¹⁴⁴Sm in the g7/2–d5/2–d3/2–h11/2–s1/2 shell model with a quadrupole force

¹⁴⁴Sm is modelled as twelve protons outside an inert ¹³²Sn core, in the finite basis of the orbits 0g7/2, 1d5/2, 1d3/2, 0h11/2 and 2s1/2 at ε = 0, 1, 2.4, 2.8 and 3 MeV. They interact only through the force −0.015 MeV·(r₁r₂/b²)² P₂(cos θ₁₂) between distinct nucleons, for oscillator orbitals of length b. Bound the ground-state energy E, the lowest of 1.2×10⁷ levels.

Bounds are rounded outwards (lower ones down, upper ones up). Gaps come from the printed numbers.

Some diagonal elements of the interaction V, in MeV:
g7/2–g7/2, J = 0, 2, 4, 6: −0.108, −0.050, 0.036, 0.036
g7/2–d5/2, J = 1…6: −0.091, −0.046, 0.017, 0.047, 0.049, −0.039
g7/2–d3/2, J = 2…5: −0.067, 0.032, 0.026, 0.039
d5/2–d5/2, J = 0, 2, 4: −0.104, −0.010, 0.052
d5/2–d3/2, J = 1…4: −0.065, −0.007, 0.074, −0.015
d3/2–d3/2, J = 0, 2: −0.091, 0.054
Between J = 0 pairs in g7/2, d5/2, d3/2, h11/2, s1/2, V ≈ [−0.108, −0.009, −0.098, 0, 0; −0.009, −0.104, −0.032, 0, −0.145; −0.098, −0.032, −0.091, 0, −0.119; 0, 0, 0, −0.155, 0; 0, −0.145, −0.119, 0, 0].

Average over all determinants of (g7/2)⁸ (d5/2)⁴. Pair counts times means of the unrounded V are 28·0.0154 for g7/2–g7/2, 32·0.0013 for g7/2–d5/2 and 6·0.0207 for d5/2–d5/2. With Σε = 4, this centroid gives E ≤ 4.60.

H is the sum over 66 pairs of V + (ε₁ + ε₂)/11, whose lowest eigenvalues are at least −0.132 (J = 0⁺), −0.076 (J = 2⁺), −0.021 (J = 1⁺) and −0.006 (J = 4⁺). So E ≥ 66·(−0.132) ≥ −8.72. By Yang's bound one pair state holds at most 12·22/(2·32) = 33/8 pairs, so filling the multiplets gives E ≥ (33/8)·(−0.132) + (165/8)·(−0.076) + (99/8)·(−0.021) + (231/8)·(−0.006) ≥ −2.55.

Minimizing ⟨H⟩ over two-body density matrices that obey necessary conditions gives a lower bound. Coupled to good angular momentum, the matrix has 160 entries. D, Q and G require ⟨O†O⟩ ≥ 0 for O = aa, a†a† and a†a, and T1 and T2 require ⟨O†O + OO†⟩ ≥ 0 for a†a†a† and a†a†a, in blocks labelled by the rank and parity of O. Where a row's optimum clearly violates a block not yet imposed, one is named.
conditions | blocks, largest size | E ≥ | gap | violated eigenvalue | time
D | 17, 9 | −8.698 | 9678% | G(1⁺): −14 | 50 ms
DQ | 34, 9 | 0.737 | 2740% | G(1⁺): −5.0 | 0.1 s
DG | 37, 14 | 4.368 | 71% | Q(0⁺): −0.0056 | 0.2 s
DQG | 54, 14 | 4.373 | 67% | T2(1/2⁺): −0.0096 | 0.2 s
+T1 | 81, 37 | 4.389 | 55% | T2(5/2⁺): −0.0022 | 2 s
+T2 | 112, 118 | 4.398 | 49% | – | 19 s
From above, Hartree–Fock (0.2 s) gives 4.522 and seniority 0 (91 states, 0.1 s) gives 4.464. So 4.398 ≤ E ≤ 4.464 MeV, with the lower bound from the +T2 row, whose own certificate isn't printed. Gaps to that upper bound are shares of 0.136 MeV, the trial state's gain below the centroid, and include that state's own error.

In the trial state, the DQG certificate's squares make up its gap of 0.091 MeV (G 88%, D 7%, Q 5%). Of its 20 G blocks, these matter most. Listed, from unrounded values, are the lowest eigenvalue at the DQ optimum, the MeV lost if the block is dropped, and its squares' value in the trial state.
block | eigenvalue | loss | value
(2⁺) | −5.00 | 0.072 | 0.06
(3⁺) | −5.00 | 0.040 | 0.01
(1⁺) | −5.00 | 0.022 | 0.003

The orbits' occupations (uncertified), and the number of pairs in the fullest J = 0 state, with I the total spin:
optimum | g7/2 | d5/2 | d3/2 | h11/2 | s1/2 | pairs | ⟨I²⟩
DQ | 4.00 | 3.00 | 2.00 | 2.00 | 1.00 | 55.00 | −1690.0
DQG | 7.96 | 3.99 | 0.03 | <0.001 | 0.01 | 1.31 | 0.1
+T1 | 7.98 | 3.98 | 0.03 | <0.001 | 0.01 | 1.29 | 0.2
+T2 | 7.98 | 3.98 | 0.03 | <0.001 | 0.01 | 1.30 | 0.04
Hartree–Fock | 8.00 | 3.99 | 0.01 | 0 | 0.002 | 1.00 | 5.1
seniority 0 | 8.00 | 4.00 | 0.001 | 0 | 0.004 | 1.33 | 0

With ⟨H⟩ ≤ 4.47 added, the last rung proves that the lowest state has, on average, 7.86 to 8.00 nucleons in g7/2, 3.87 to 4.08 in d5/2, 0.00 to 0.15 in d3/2, 0.00 to 0.06 in h11/2 and 0.00 to 0.07 in s1/2.